Seven quantum particles joined as a network of 13 bonds: bounds from springs

Seven distinguishable particles of mass 1, except that numbers 3 and 4 have mass 10, move in the three-dimensional continuum at zero total momentum. They are bonded along 12, 13, 15, 16, 17, 23, 24, 25, 36, 45, 46, 56, 57, and H = Σpᵢ²/2mᵢ + Σ_bonds v(r), with ħ = 1. Bound the ground-state energy E for v = −1/r and v = r^(3/2).

Bounds are rounded outwards (lower ones down, upper ones up), and the constants in their formulas in the safe direction. Percentages come from the printed numbers.

If the kinetic energy is at least Σap², with each p conjugate to its bond, then E is at least the sum of the lowest levels e(a) of ap² + v. The naive split divides each particle's 1/2m equally among its bonds. Any springs kr²/2 on the bonds give a split that wastes nothing: if their ground state has ⟨r²⟩ = (3/2)D on a bond, then a = kD²/2 and p = Σₗ⟨rₗ·r⟩pₗ/⟨r²⟩ (optimized Hall–Post). In the tables D, a and e are rounded down in turn, and sums count each bond of a row. For k = 1 the normal modes' z = ω² solve (z − 4)(10z² − 63z + 17)(10z³ − 103z² + 285z − 200) = 0, and are 0.283, 1.08, 2.97, 4, 6.02, 6.25, so Σω = ΣD ≈ 10.25.
bonds | naive a | D | a
12, 16, 25, 56 | 1/10 + 1/8 = 9/40 | 0.877845 | 0.385305
13, 45 | 1/10 + 1/60 = 7/60 | 0.618665 | 0.191373
15 | 1/10 + 1/10 = 1/5 | 0.824298 | 0.339733
17, 57 | 1/10 + 1/4 = 7/20 | 1.036168 | 0.536822
23, 24, 36, 46 | 1/8 + 1/60 = 17/120 | 0.650225 | 0.211396

For v = −1/r, scaling gives e(a) = −0.25/a. The best springs obey k ∝ 1/D^(3/2), solved by iteration (0.07 s) and rounded.
bond | naive e | e at k = 1 | tuned k | D | a | e
12 (×4) | −1.1112 | −0.6489 | 0.51 | 1.1148 | 0.3169 | −0.7889
13 (×2) | −2.1429 | −1.3064 | 0.94 | 0.7404 | 0.2576 | −0.9705
15 | −1.2500 | −0.7359 | 0.48 | 1.1564 | 0.3209 | −0.7791
17 (×2) | −0.7143 | −0.4658 | 0.2 | 2.0875 | 0.4357 | −0.5738
23 (×4) | −1.7648 | −1.1827 | 1 | 0.7098 | 0.2519 | −0.9925
Summing over bonds gives E ≥ −18.4684 (naive), −11.6067 (k = 1) and −10.9933 (tuned k). Parabolas α + 0.68 kr²/2 that touch v lie above it, so envelope theory gives Σα + (3/2)Σω ≤ −14.6514 + 11.8438 × √0.68, and E ≤ −4.8847. A Gaussian with variances sD has ⟨H⟩ ≤ 2.9610/s − 10.511/√s, so E ≤ −9.3280 at s = 0.317. Write it as exp(−ρ²/4s). Any function of this hyperradius ρ sees at most −0.65800∇² − 42.705/ρ in 18 dimensions, the operator that reproduces those terms, so E ≤ −9.5903.
Thus −10.9933 ≤ E ≤ −9.5903. Relative to the best upper bound, the three splits fall short by 93%, 21% and 15%, and the envelope misses by 49%. Tuning the springs closes 30% of the gap left at k = 1.

For v = r^(3/2), scaling gives e(a) ≥ 2.70809 a^(3/7). The best springs obey k ∝ 1/D^(1/4), solved by iteration (0.06 s) and rounded.
bond | naive e | e at k = 1 | tuned k | D | a | e
12 (×4) | 1.428 | 1.79949 | 0.91 | 0.908234 | 0.375324 | 1.77936
13 (×2) | 1.078 | 1.33320 | 1 | 0.631900 | 0.199648 | 1.35761
15 | 1.358 | 1.70499 | 0.93 | 0.858044 | 0.342351 | 1.71060
17 (×2) | 1.726 | 2.07432 | 0.87 | 1.102700 | 0.528937 | 2.06120
23 (×4) | 1.171 | 1.39129 | 0.99 | 0.661027 | 0.216293 | 1.40501
Summing over bonds gives E ≥ 17.362 (naive), 21.28315 (k = 1) and 21.28570 (tuned k). Parabolas α + 1.62 kr²/2 that touch v lie above it, so envelope theory gives Σα + (3/2)Σω ≤ 3.118 + 14.857 × √1.62, and E ≤ 22.028. A Gaussian with variances sD has ⟨H⟩ ≤ 3.71405/s + 23.8984 s^(3/4), so E ≤ 21.304 at s = 0.407. Functions of its hyperradius see at most −0.825345∇² + 2.76309 ρ^(3/2) in 18 dimensions, so E ≤ 21.300.
Thus 21.28570 ≤ E ≤ 21.300. Relative to the best upper bound, the three splits fall short by 18%, 0.079% and 0.067%, and the envelope misses by 3.4%. Tuning the springs closes 15% of the gap left at k = 1.